At which order in the interaction does each density-matrix bound fail? HCS⁺, (8e, 8o)

The model geometry is linear, with these bond lengths in Å: C–S 1.48; C–H 1.10. H is the Coulomb Hamiltonian of 8 electrons in the 8 active orbitals of a ¹A₁ CASSCF/cc-pVDZ solution, with 7 inner orbitals (5 a₁, 1 b₁, 1 b₂) kept full. The orbitals listed are the canonical Hartree–Fock orbitals of this H. This finite model is defined by its integrals in double precision, and its lower bounds say nothing about the continuum.

Orbitals (C2v labels; main atomic weights):
1 (a₁): σ(C–S, C–H); C 2s 53%, S 3p 30%
2 (a₁): σ(C–S, C–H); C 2p 56%, S 3p 21%
3 (b₁), 4 (b₂): π(C–S); S 3p 61%, C 2p 38%
5 (b₁), 6 (b₂): π*(C–S); C 2p 60%, S 3p 38%
7 (a₁): σ*(C–S, C–H); C 2s 40%, H 1s 29%
8 (a₁): σ*(C–S, C–H); C 2p 35%, H 1s 32%

The determinant Φ with occupations |22220000⟩ lies at −435.6302 hartree. E is H's lowest singlet eigenvalue, in millihartree (mEh) from there, and −E will be called the correlation energy. Now let F be Φ's Fock operator and H(λ) = F + λ(H − F), with integrals again in double precision. E(λ) is its lowest singlet eigenvalue minus ⟨Φ|H(λ)|Φ⟩. How do the lower bounds on E(λ)/λ² depend on λ?

Energy bounds are rounded outwards (lower ones down, upper ones up). The gaps and percentages that follow come from the printed numbers.

⟨H⟩ is linear in the one- and two-electron density matrices (the moments), so its minimum under conditions that every state obeys is a lower bound, here certified in interval arithmetic. The minimizing moments are called the optimum. With annihilators a, occupations n = a†a and their total N, ⟨B†B⟩ ≥ 0 for any linear combination B of monomials aa (D), a†a† (Q) or a†a (G). For aaa (T1) or a†aa (T2), the three-electron terms cancel in ⟨B†B + BB†⟩ ≥ 0. The moments are spin-invariant, and obey the sum rules ⟨X(N − 8)⟩ = ⟨XS_z⟩ = 0 for X = 1 or a†a.

The orbital energies are −1178, −986, −753, −753, −128, −128, 216, 504 mEh. As λ → 0, E/λ² tends to the MP2 energy. In it, moving electrons i,j → a,b gives −c(x² + y² − xy)/Δ, with the repulsion integrals x = (i,a|j,b) and y = (i,b|j,a), the rise Δ in orbital energies, and c = 1, 2 or 4 orderings of the indices. The largest terms are:
3,4 → 5,6: (3,5|4,6) = −104 and (3,6|4,5) = −13, so −4×(104² + 13² − 104×13)/1250 = −30.8
3,3 → 5,5: (3,5|3,5) = 131, so −131²/1250 = −13.7
4,4 → 6,6: (4,6|4,6) = 131, so −131²/1250 = −13.7
2,3 → 5,8: (2,5|3,8) = −8 and (2,8|3,5) = −74, so −4×(8² + 74² − 8×74)/2115 = −9.4
2,4 → 6,8: (2,6|4,8) = 8 and (2,8|4,6) = 74, so −4×(8² + 74² − 8×74)/2115 = −9.4
1,3 → 5,7: (1,5|3,7) = 24 and (1,7|3,5) = 74, so −4×(24² + 74² − 24×74)/2019 = −8.5
1,4 → 6,7: (1,6|4,7) = −24 and (1,7|4,6) = −74, so −4×(24² + 74² − 24×74)/2019 = −8.5
From unrounded integrals, all terms add up to −123.74 (uncertified).

Bounds on E/λ², from above by the numerically exact full-CI state Ψ, with each gap as a share of that correlation energy. Pauli caps each spin orbital at one electron, and – was not solved.
λ | weight of Φ | upper | D+Pauli | DQ | DG | DQG | DQG+T1 | DQG+T1+T2
1/32 | 0.99993 | −123.675 | −28359 (22830%) | −642 (419%) | −138.52 (12%) | −132.33 (7.0%) | −125.469 (1.5%) | –
1/16 | 0.99970 | −123.630 | −15061 (12082%) | −645 (422%) | −138.65 (12%) | −132.41 (7.1%) | −125.454 (1.5%) | –
1/8 | 0.9988 | −123.6004 | −8492 (6771%) | −653 (428%) | −139.00 (12%) | −132.66 (7.3%) | −125.506 (1.5%) | −123.6041 (0.0030%)
1/4 | 0.9952 | −123.7725 | −5190 (4093%) | −673 (444%) | −140.02 (13%) | −133.53 (7.9%) | −125.93 (1.7%) | −123.7953 (0.018%)
1/2 | 0.9803 | −125.0811 | −3451 (2659%) | −722 (477%) | −143.41 (15%) | −136.72 (9.3%) | −128.04 (2.4%) | −125.2255 (0.12%)
1 | 0.906 | −132.808 | −2440 (1737%) | −864 (551%) | −157.5 (19%) | −150.49 (13%) | −138.92 (4.6%) | −133.828 (0.77%)
2 | 0.095 | −228.80 | −1687 (637%) | −1358 (494%) | −260.3 (14%) | −250.2 (9.4%) | −238.32 (4.2%) | −230.83 (0.89%)
−1/2 | 0.9791 | −127.8360 | −5159 (3936%) | −640 (401%) | −141.49 (11%) | −136.55 (6.8%) | −130.80 (2.3%) | −127.9756 (0.11%)
−1 | 0.885 | −141.153 | −3164 (2142%) | −728 (416%) | −158.88 (13%) | −154.19 (9.2%) | −149.59 (6.0%) | −142.304 (0.82%)
seconds at λ = 1 | – | – | 0.1 | 0.2 | 0.3 | 0.3 | 0.7 | 3.1

If a gap in E goes as λᵖ, then doubling λ multiplies the gap in E/λ² by 2ᵖ⁻².
conditions | λ | p
D+Pauli | 1/32 to 1/16 | 2 + log₂(14937.37/28235.325) = 1.1
DQ | 1/32 to 1/16 | 2 + log₂(521.37/518.325) = 2.0
DG | 1/32 to 1/16 | 2 + log₂(15.02/14.845) = 2.0
DQG | 1/32 to 1/16 | 2 + log₂(8.78/8.655) = 2.0
DQG+T1 | 1/32 to 1/16 | 2 + log₂(1.824/1.794) = 2.0
DQG+T1+T2 | 1/8 to 1/4 | 2 + log₂(0.0228/0.0037) = 4.6
To judge by these couplings: D+Pauli fails already at first order; DQ, DG, DQG and DQG+T1 get the second-order (MP2) term wrong; DQG+T1+T2 has an error that falls much faster than λ².

An eigenvalue is the least value of a condition's mean square over B with coefficients of norm 1. These are uncertified, like the moments below (– if above −10⁻⁵).
λ | 1/8 | 1/4 | 1/2 | 1 | 2 | −1/2 | −1
G at the DQ optimum | −0.052 | −0.19 | −0.64 | −1.9 | −3.0 | −0.48 | −1.5
T1 at the DQG optimum | −0.00008 | −0.00036 | −0.0017 | −0.010 | −0.074 | −0.0011 | −0.0029
T2 at the DQG optimum | −0.00013 | −0.00055 | −0.0026 | −0.014 | −0.13 | −0.0016 | −0.0077

At λ = 1/4, the DQ optimum violates G, for example on orbitals 7, 8 [σ*(C–S, C–H)]. Take B₁ = a†₈↑a₇↓ and B₂ = a†₇↑a₈↓.
rounded mean of | Ψ | DQ
B₁†B₁ = n₇↓(1−n₈↑) = n₇↓ − n₇↓n₈↑ | 0.001 | −0.001
B₂†B₂ = (1−n₇↑)n₈↓ = n₈↓ − n₇↑n₈↓ | 0.000 | −0.001
B₁†B₂ = a†₇↓a₈↑a†₇↑a₈↓ = −a†₇↑a†₇↓a₈↓a₈↑ | 0.000 | −0.004
The last column's −0.001 for B₁ is already impossible, and the cross term makes it worse. For B = B₁ + B₂, ⟨B†B⟩ = −0.001 − 0.001 − 2×0.004 = −0.010, against 0.001 in Ψ.

At λ = 1/4, the DQG optimum violates T1, for example on orbitals 2 [σ(C–S, C–H)] and 7, 8 [σ*(C–S, C–H)]. For B = a₈↑a₇↑a₂↑ (braces are anticommutators), {B†, B} = n₂↑n₇↑n₈↑ + (1−n₂↑)(1−n₇↑)(1−n₈↑) = 1 − n₂↑ − n₇↑ − n₈↑ + n₂↑n₇↑ + n₂↑n₈↑ + n₇↑n₈↑ has the mean 0.00001 in Ψ, but −0.00012 in that optimum.

At λ = 1/4, the DQG optimum violates T2, for example on orbitals 1, 2 [σ(C–S, C–H)] and 7, 8 [σ*(C–S, C–H)]. Take B₁ = a†₁↓a₇↑a₂↓ and B₂ = a†₁↓a₈↓a₁↑.
rounded mean of | Ψ | DQG
{B₁†, B₁} = (1−n₁↓)n₂↓n₇↑ + n₁↓(1−n₂↓)(1−n₇↑) = n₁↓ − n₁↓n₂↓ − n₁↓n₇↑ + n₂↓n₇↑ | 0.00057 | 0.00041
{B₂†, B₂} = n₁↑(1−n₁↓)n₈↓ + (1−n₁↑)n₁↓(1−n₈↓) | 0.00036 | 0.00010
{B₁†, B₂} = [(1−n₁↓) + n₁↓]a†₂↓a†₇↑a₈↓a₁↑ = a†₂↓a†₇↑a₈↓a₁↑ | 0.00030 | 0.00034
In the last column the cross term's size exceeds the Cauchy–Schwarz limit √(0.00041×0.00010) = 0.00020. For B = B₁ − B₂, ⟨B†B + BB†⟩ = 0.00041 + 0.00010 − 2×0.00034 = −0.00017, against 0.00033 in Ψ.

At λ = 2, the DQ optimum violates G, for example on orbitals 1, 2 [σ(C–S, C–H)] and 7, 8 [σ*(C–S, C–H)]. Take B₁ = a†₁↑a₇↓ and B₂ = a†₂↑a₈↓.
rounded mean of | Ψ | DQ
B₁†B₁ = (1−n₁↑)n₇↓ = n₇↓ − n₁↑n₇↓ | 0.122 | −0.247
B₂†B₂ = (1−n₂↑)n₈↓ = n₈↓ − n₂↑n₈↓ | 0.078 | −0.248
B₁†B₂ = a†₇↓a₁↑a†₂↑a₈↓ = −a†₂↑a†₇↓a₈↓a₁↑ | −0.076 | −1.177
The last column's −0.248 for B₂ is already impossible, and the cross term makes it worse. For B = B₁ + B₂, ⟨B†B⟩ = −0.247 − 0.248 − 2×1.177 = −2.849, against 0.048 in Ψ.

At λ = −1, the DG optimum violates Q, for example on orbitals 1 [σ(C–S, C–H)], 3 [π(C–S)] and 5 [π*(C–S)]. Take B₁ = a†₅↑a†₅↓, B₂ = a†₃↑a†₃↓ and B₃ = a†₁↑a†₁↓.
rounded mean of | Ψ | DG
B₁†B₁ = (1−n₅↑)(1−n₅↓) = 1 − n₅↑ − n₅↓ + n₅↑n₅↓ | 0.9239 | 0.9178
B₂†B₂ = (1−n₃↑)(1−n₃↓) = 1 − n₃↑ − n₃↓ + n₃↑n₃↓ | 0.0157 | 0.0183
B₃†B₃ = (1−n₁↑)(1−n₁↓) = 1 − n₁↑ − n₁↓ + n₁↑n₁↓ | 0.0019 | 0.0043
B₁†B₂ = a₅↓a₅↑a†₃↑a†₃↓ = a†₃↑a†₃↓a₅↓a₅↑ | 0.1123 | 0.1286
B₁†B₃ = a₅↓a₅↑a†₁↑a†₁↓ = a†₁↑a†₁↓a₅↓a₅↑ | 0.0179 | 0.0518
B₂†B₃ = a₃↓a₃↑a†₁↑a†₁↓ = a†₁↑a†₁↓a₃↓a₃↑ | 0.0025 | 0.0022
For B = B₁ − 4B₂ − 4B₃, the last column gives ⟨B†B⟩ = 0.9178 + 16×0.0183 + 16×0.0043 − 8×0.1286 − 8×0.0518 + 32×0.0022 = −0.0934, against 0.2439 in Ψ.

The DQ gap is 30 times the DG gap with repulsion (λ = 1), and 33 times it with attraction (λ = −1).